Forces and potentials from energy bounds for ¹Σ⁺ and ³Σ⁺ in LiHe³⁺ at R = 3 bohr

Two electrons move in the continuum around fixed nuclei: Li and He are a distance R apart, where R = 3. In atomic units Ĥ = h₁ + h₂ + 1/r₁₂, with h = −∇²/2 − 3/r_Li − 2/r_He. Energies omit the nuclear repulsion, 6/3 = 2. The point group is C∞v, of whose rotations about the z axis only multiples of 45° are used to sort the states. In each of the sectors ¹Σ⁺ (totally symmetric) and ³Σ⁺, the levels are E₀ ≤ E₁ ≤ …, with each multiplet counted once. What does an enclosure of E₀ prove about the exact state?

Bounds are rounded outwards (lower ones and ρ down, upper ones up), and the factor 2λ + 2c − s is rounded up. Relative widths come from the printed numbers.

Certified lower bounds on the levels of h include −5.172 (1σ), −3.022 (2σ), −1.940 (3σ) and −1.627 (4σ). Their sums bound the levels of Ĥ, as the repulsion is positive. Bazley's projection, 1/r₁₂ ≥ (Q r₁₂ Q)⁻¹ with Q spanned by the pairs of 49 orbitals, restores part of it:

sector | some low configurations without repulsion | Bazley's E₀ ≥ | Bazley's E₁ ≥
¹Σ⁺ | (1σ)² −10.344, 1σ 2σ −8.194, 1σ 3σ −7.112 | −8.730 | −7.846
³Σ⁺ | 1σ 2σ −8.194, 1σ 3σ −7.112, 1σ 4σ −6.799 | −7.849 | −6.531

A normalized ψ of K correlated Gaussians has λ = ⟨Ĥ⟩ and r = (Ĥ − λ)ψ. Even with half its kinetic energy, h is certified to stay above −10.9. So with T the electrons' kinetic energy and any s > 0, Ĥ + c ≥ (T + s)/2 for c = 21.8 + s/2. Given ρ ≤ E₁ and μ ≥ ⟨r|(Ĥ + c)⁻¹|r⟩, the weighted Temple inequality bounds λ − E₀ by ε = μ(ρ + c)/(ρ − λ). Where Bazley's bound on E₀ is closer, ε is the distance to that. The part χ of ψ orthogonal to the exact state lies above ρ and has ⟨χ|Ĥ − E₀|χ⟩ ≤ ε, so ‖χ‖² ≤ b = ε/(ρ − λ) and ⟨χ|T|χ⟩ ≤ τ = 2ε + (2λ + 2c − s)b. By hydrogen's inequality ⟨χ|1/r|χ⟩ ≤ ‖χ‖‖∇χ‖, its 1/r₁₂ is at most √(bτ), and its Σ1/r over both electrons twice that. For an operator A ≥ 0, √⟨A⟩ obeys the triangle inequality, so the exact mean lies between the two values (√⟨ψ|A|ψ⟩ ± √⟨χ|A|χ⟩)², once the larger is divided by 1 − b. Each step is rounded outwards, with μ covering the rounding of λ, and each ± has one more unit in its last digit for the rounding of the root before it.

¹Σ⁺ has ρ = −7.846, s = 5 and c = 24.3. Some smaller bases give:

K | λ | μ | ε | b | τ | √(T in ψ) ± √τ | exact T
16 | −8.6180 | 0.00230 | 0.0491 | 0.0637 | 1.78 | 2.69 ± 1.35 | [1, 18]
32 | −8.61903 | 0.000324 | 0.00690 | 0.00893 | 0.250 | 2.694 ± 0.501 | [4.8, 10.4]
64 | −8.619160 | 2.11×10⁻⁵ | 0.000450 | 0.000583 | 0.0163 | 2.694 ± 0.129 | [6.5, 8.0]

At K = 128 (11 s), λ = −8.6191686 and μ = 1.27×10⁻⁶. Rounding up, ε = 0.0000271, b = 0.0000271/0.7731686 = 3.51×10⁻⁵, τ = 2·0.0000271 + 26.37·3.51×10⁻⁵ = 0.000980 and √(bτ) = 0.000186.

A | mean in ψ | its root ± √(bound in χ) | exact mean | relative width
T | 7.25681 | 2.6938 ± 0.0315 | [7.08, 7.43] | 4.8%
1/r₁₂ | 1.56189 | 1.2498 ± 0.0138 | [1.527, 1.597] | 4.5%
Σ1/r_Li | 5.36322 | 2.3159 ± 0.0194 | [5.27, 5.46] | 3.5%
Σ1/r_He | 0.67411 | 0.8210 ± 0.0194 | [0.642, 0.707] | 9.6%

³Σ⁺ has ρ = −6.531, s = 5 and c = 24.3. Some smaller bases give:

K | λ | μ | ε | b | τ | √(T in ψ) ± √τ | exact T
16 | −7.8384 | 0.00551 | 0.0106 | 0.00811 | 0.248 | 2.547 ± 0.499 | [4.1, 9.4]
32 | −7.84067 | 0.000467 | 0.00634 | 0.00485 | 0.149 | 2.547 ± 0.388 | [4.6, 8.7]
64 | −7.840869 | 3.83×10⁻⁵ | 0.000520 | 0.000397 | 0.0122 | 2.547 ± 0.112 | [5.9, 7.1]

At K = 128 (9.5 s), λ = −7.8408830 and μ = 3.57×10⁻⁶. Rounding up, ε = 0.0000485, b = 0.0000485/1.3098830 = 3.71×10⁻⁵, τ = 2·0.0000485 + 27.92·3.71×10⁻⁵ = 0.00114 and √(bτ) = 0.000206.

A | mean in ψ | its root ± √(bound in χ) | exact mean | relative width
T | 6.48547 | 2.5467 ± 0.0339 | [6.31, 6.66] | 5.4%
1/r₁₂ | 0.34230 | 0.5851 ± 0.0145 | [0.325, 0.360] | 10%
Σ1/r_Li | 3.34256 | 1.8283 ± 0.0204 | [3.26, 3.42] | 4.8%
Σ1/r_He | 2.32048 | 1.5233 ± 0.0204 | [2.25, 2.39] | 6.0%

The total energy E is E₀ ∈ [λ − ε, λ] plus the centres' own 2. The virial theorem gives the force on a uniform stretch, −R dE/dR = E + ⟨T⟩:

state | E | E + ⟨T⟩ | dE/dR | the frame tends to
¹Σ⁺ | [−6.6192, −6.6191] | [0.4608, 0.8109] | [−0.28, −0.15] | expand
³Σ⁺ | [−5.8410, −5.8408] | [0.4690, 0.8192] | [−0.28, −0.15] | expand

The exact means are ordered as follows.
T: ³Σ⁺ < ¹Σ⁺
1/r₁₂: ³Σ⁺ < ¹Σ⁺
Σ1/r_Li: ³Σ⁺ < ¹Σ⁺
Σ1/r_He: ¹Σ⁺ < ³Σ⁺